Two-mode Dicke model of 5 + 4 qubits with a direct dipole coupling

Qubits with Pauli matrices X, Y, Z form groups of N = 5 and 4, and Σₛ sums over group s. They couple to two untruncated modes through q = a + a†, q′ = b + b† and yₛ = ΣₛXᵢ/√Nₛ. In units of a's quantum,
H = a†a + b†b + 0.125Σ₁Zᵢ + 0.5Σ₂Zᵢ + 0.5qy₁ + 0.3qy₂ − 0.4q′y₁ + 0.2q′y₂ − 0.25y₁y₂.
Enclose the ground energy E over all spin sectors, and ⟨q²⟩.

Bounds are rounded outwards (lower ones down, upper ones up), and product states' energies are rounded up. Gaps come from the printed numbers.

With |A|² = A†A, a†a = |a − a†|²/4 + q²/4 − 1/2, so the commuting coordinates x = (q, q′, y₁, y₂) have the potential xᵀKx/4, with K = [1, 0, 1, 0.6; 0, 1, −0.8, 0.4; 1, −0.8, 0, −0.5; 0.6, 0.4, −0.5, 0]. The qubits' splittings are Δ = 0.25, 1. If each group were an oscillator (Holstein–Primakoff), the squared frequencies would be the eigenvalues of diag(1, 1, 0.25, 1)(K + diag(0, 0, 0.25, 1)), so z⁴ − 3.0625z³ + 2.195z² + 0.38z − 0.3189 = 0 and z ≈ −0.364, 0.385, 1.32, 1.72. A negative root means that ⟨X⟩ = 0 is unstable at large N, so there is no estimate. A product state with ⟨X⟩ = 0.993, 0.787, and each mode in its best Gaussian state, gives E ≤ −5.0142. Ritz's method on 14880 permutation-symmetric states about ⟨X⟩ = 0 gives E ≤ −5.0368, a gain of C ≈ 0.0226.

From below, subtract |A|²/4 for one operator A on each mode and each qubit, as if the ground state were a Gaussian in x.
For a: A = (a − a†) + 0.98q − 0.012q′ + 1.129y₁ + 0.383y₂. Its commutator leaves (0.98 − 1)/2 = −0.01.
For b: A = (b − b†) − 0.012q + 0.991q′ − 0.711y₁ + 0.254y₂. Its commutator leaves (0.991 − 1)/2 = −0.0045.
For a qubit of group 1: A = −icY + 1.478(X − y₁/√5) + (0.04q − 0.025q′ + 0.109y₁ − 0.045y₂)/√5. Its own X has the weight 1.478 + (0.109 − 1.478)/5 = 1.2042, so c = 0.25/1.2042 ≈ 0.20761 makes the commutator supply 0.125Z. In the sum over the group, Σ(X − y/√N)² = N − y² and its cross terms cancel, so the group costs 5(c² + 1.478²)/4 ≤ 2.7845.
For a qubit of group 2: A = −icY + 1.282(X − y₂/√4) + (0.192q + 0.127q′ − 0.625y₁ + 1.195y₂)/√4. Its own X has the weight 1.282 + (1.195 − 1.282)/4 = 1.26025, so c = 1/1.26025 ≈ 0.79349, and the cost is 4(c² + 1.282²)/4 ≤ 2.2732.
Let W's rows be the linear forms in x that end each A. What is left of K is
K + diag(0, 0, 1.478², 1.282²) − WᵀW = [0.000992, 0.000268, 0.000688, 0.000068; 0.000268, 0.001021, 0.000249, −0.000008; 0.000688, 0.000249, 0.001816, −0.000033; 0.000068, −0.000008, −0.000033, 0.002269].
That is positive semidefinite, with the nonzero pivots 9.9e-4, 9.5e-4, 0.0013, 0.0023, so E ≥ −0.01 − 0.0045 − 2.7845 − 2.2732 = −5.0722.

With more digits, and with parts of W left out:
restriction | lower bound | gap/C | time
no x in the modes' A (adiabatic) | −6.015 | 43 | 10 ms
W diagonal | −6.236 | 53 | 10 ms
no q or q′ in the qubits' A | −5.091 | 2.4 | 10 ms
no y in the modes' A | −5.555 | 23 | 10 ms
no restriction | −5.0678 | 1.4 | 10 ms

Re-optimized squares give H + 0.05q² ≥ −4.6143 and H − 0.05q² ≥ −5.7561. Subtracting E ≤ −5.0368 and dividing shows 8.45 ≤ ⟨q²⟩ ≤ 14.386 in the ground state, where a's vacuum has 1.

With one thing changed, and C taken afresh in each row:
change | product state's ⟨X⟩ | its energy | oscillator estimate | E | gap/C
mode–qubit couplings × 0.25 | 0.713, 0.391 | −2.671 | unstable | [−2.756, −2.745] | 0.15
× 0.5 | 0.936, 0.556 | −3.034 | unstable | [−3.100, −3.065] | 1.1
× 0.75 | 0.982, 0.677 | −3.813 | unstable | [−3.869, −3.836] | 1.4
× 1.5 | 0.999, 0.919 | −8.727 | unstable | [−8.778, −8.742] | 2.4
× 2 | 1, 0.967 | −14.157 | unstable | [−14.207, −14.174] | 1.9
each N × 4 | 0.993, 0.787 | −20.056 | unstable | [−20.107, −20.078] | 1.3
each N × 20 | 0.993, 0.787 | −100.284 | unstable | [−100.334, −100.306] | 1.3